The saturation field of the spin-(½, 1) XXZ comb with single-ion anisotropy

Each cell n ∈ ℤ has spins aₙ and bₙ of lengths ½ and 1 (ħ = 1), and

H = H₀ − h Sᶻ_total, with H₀ = Σₙ [aˣₙaˣₙ₊₁ + aʸₙaʸₙ₊₁ + 2 aᶻₙaᶻₙ₊₁ + 0.5 (aˣₙbˣₙ + aʸₙbʸₙ) + aᶻₙbᶻₙ + (bᶻₙ)²].

Bracket h_sat, the least h at which the polarized state is a ground state.

Upper bounds are rounded up.

The polarized state has ⟨H₀⟩ = 2 × 1/4 + 1/2 + 1 = 2 per cell. A magnon (one spin lowered by a step) of momentum k costs an eigenvalue of h + T, where the Hermitian matrix T has

T_aa = −3 + cos k, T_bb = −1.5, T_ab = 0.25√2.

With u = cos k, det(h + T) = h² + uh − 4.5h − 1.5u + 4.375. This is h² − 3.5h + 2.875 at k = 0 and h² − 5.5h + 5.875 at k = π. Over all k, the largest root in h occurs at k = π. Below it a magnon lowers the energy, so h_sat ≥ h₁ = (11 + 3√3)/4 ≈ 4.049038.

For each spin let ν = s − Sᶻ and β = S⁺/√(2s). Then, summing the quadratic form over sites, H = const + β†(h + T)β + V, with

V = Σₙ [2 ν(aₙ)ν(aₙ₊₁) + ν(aₙ)ν(bₙ) + (h + 0.5) ν(bₙ)(ν(bₙ) − 1)/2].

Every part is nonnegative at h₁, so h_sat = h₁ exactly.

For comparison, H is the sum of the translates of

K = aˣ₁aˣ₂ + aʸ₁aʸ₂ + 2 aᶻ₁aᶻ₂ + (1/2) (aˣ₁bˣ₁ + aʸ₁bʸ₁) + aᶻ₁bᶻ₁ + (bᶻ₁)² − h[(1/2) (aᶻ₁ + aᶻ₂) + bᶻ₁],

whose polarized state lies below all its states with 1, 2, 3 and 4 magnons beyond h ≈ 4.486, 2.054, 0.979 and 0.000, so h_sat ≤ 4.486. Adding to K the best terms that cancel between translates gives 4.04904.

With coupling g on (bᶻₙ)², the cluster b₁…b₃ confirms each h₁ as h_sat to 0.00001:

g | h₁ | reached at
−1 | (7 + √83)/4 ≈ 4.0276 | k = π
0.25 | (19 + √177)/8 ≈ 4.0380 | k = π
0.5 | (10 + √38)/4 ≈ 4.0411 | k = π
1.5 | (12 + 3√2)/4 ≈ 4.0607 | k = π
2 | (13 + √11)/4 ≈ 4.0792 | k = π
3 | (15 + √3)/4 ≈ 4.1830 | k = π